A four-state model of the electron repulsion of carbon disulfide, bounded by hand

Carbon disulfide, CS₂, is linear, in the order S–C–S along z. It has S–C = 1.56 Å. Take the Coulomb Hamiltonian Ĥ of 16 electrons (22 more are frozen) in 11 orbitals: 5σg² 4σu² 6σg² 5σu² 2πu⁴ 2πg⁴ of Hartree–Fock (RHF) in cc-pVDZ, and the lowest 3 of the 4 virtual combinations closest to the STO-3G space. A is the electron repulsion, Σ1/r_ij over pairs of the 16 active electrons (in Eh).

Keep only the RHF determinant Φ and the normalized parts 2πu² → 3πu² of ĤΦ, 2πu → 3πu of AΦ and 2πg² → 3πu² of ĤΦ. In that order, rounding defines a finite model. With rows separated by semicolons, the energy above Φ's, in 0.01 Eh, is
H = [0, 19, 0, 15; 19, 106, 7, 9; 0, 7, 60, 17; 15, 9, 17, 89],
and A = 37.43 + 0.1B, with
B = [0, 2, 9, 1; 2, 11, 11, 1; 9, 11, 6, 2; 1, 1, 2, 20].
Enclose ⟨B⟩ in the lowest eigenvector ψ of H, whose eigenvalue is E₀. Bounds are rounded outwards.

The bounds on s² and 2sΔ, and the second proof's energy U, are rounded up before they are used. Widths and the percentage come from the printed numbers.

Without its first row and column, H has Gershgorin discs that start at 106 − 7 − 9 = 90, 60 − 7 − 17 = 36 and 89 − 9 − 17 = 63. By interlacing, its second eigenvalue is at least β = 36. The discs of B give −16 ≤ B ≤ 28. A trial vector with mean energy U and variance σ² is within an angle of ψ whose sine s obeys s² ≤ σ²/(σ² + (β − U)²). If B has mean b and variance Δ² in it, splitting ψ along and across it gives b − 2sΔ − s²(b + 16) ≤ ⟨B⟩ ≤ b + 2sΔ + s²(28 − b).

Φ itself has U = b = 0, σ² = 19² + 15² = 586 and Δ² = 2² + 9² + 1² = 86. So s² ≤ 586/(586 + 36²) ≈ 0.312, 2sΔ ≤ 10.4, and ⟨B⟩ lies in [−16, 20].

First-order perturbation theory gives (1, −19/106, 0/60, −15/89), and 20 times that rounds to v = (20, −4, 0, −3). Then v·v = 425, Hv = (−121, −71, −79, −3) and Bv = (−11, −7, 130, −44), so U = −2127/425 ≈ −5.0047, σ² = 25932/425 − U² ≈ 35.969, b = −60/425 ≈ −0.141 and Δ² = 19006/425 − b² ≈ 44.70. So s² ≤ 35.969/(35.969 + 41.005²) ≈ 0.0210, 2sΔ ≤ 1.94, and ⟨B⟩ lies in [−2.5, 2.4].

Correcting each entry but the first by its residual over H_ii − U gives (20, −4 + 91/111, 79/65, −3 + 18/94), and 5 times that rounds to v = (100, −16, 6, −14). Then v·v = 10488, Hv = (−514, 120, 10, 212) and Bv = (8, 76, 732, −184), so U = −56228/10488 ≈ −5.36117, σ² = 323640/10488 − U² ≈ 2.1159, b = 6552/10488 ≈ 0.625 and Δ² = 575520/10488 − b² ≈ 54.48. So s² ≤ 2.1159/(2.1159 + 41.361²) ≈ 0.00124, 2sΔ ≤ 0.520, and ⟨B⟩ lies in [0.0, 1.2].

A second proof needs no gap. If H + λB − L is positive, its mean in ψ gives λ⟨B⟩ ≥ L − E₀ ≥ L − U, with U = −5.361 from the last v. Each L is just under the lowest eigenvalue of H + λB, found numerically, at the best of 12 round λ of each sign. For λ = 0.2 and L = −5.291 that matrix is [5.291, 19.4, 1.8, 15.2; 19.4, 113.491, 9.2, 9.2; 1.8, 9.2, 66.491, 17.4; 15.2, 9.2, 17.4, 98.291]. Eliminating from the last row up, exactly but shown rounded, leaves [2.9404, 17.9773, −0.8908; 17.9773, 112.6299, 7.5714; −0.8908, 7.5714, 63.4108], then [2.9279, 18.0836; 18.0836, 111.7258], and finally 2.9279 − 18.0836²/111.7258 ≈ 0.0009. All pivots are positive, so ⟨B⟩ ≥ (−5.291 + 5.361)/0.2 = 0.35.

For λ = −0.2 and L = −5.546 that matrix is [5.546, 18.6, −1.8, 14.8; 18.6, 109.346, 4.8, 8.8; −1.8, 4.8, 64.346, 16.6; 14.8, 8.8, 16.6, 90.546]. Eliminating from the last row up, exactly but shown rounded, leaves [3.1269, 17.1616, −4.5133; 17.1616, 108.4907, 3.1867; −4.5133, 3.1867, 61.3027], then [2.7946, 17.3962; 17.3962, 108.3251], and finally 2.7946 − 17.3962²/108.3251 ≈ 0.0009. All pivots are positive, so ⟨B⟩ ≤ (−5.546 + 5.361)/(−0.2) = 0.925.

The second proof's interval is 2.1 times narrower than the first proof's best. Together they put ⟨B⟩ in [0.35, 0.925], and this model's ⟨A⟩ in [37.465, 37.5225] Eh. Diagonalization (uncertified) gives E₀ = −5.381, a second eigenvalue of 52.8 against β = 36, and ⟨B⟩ = 0.635, of whose size the width is 91%. With all ¹Ag states of these orbitals, ⟨A⟩ would be 37.42; the bounds cover neither the truncation nor the rounding.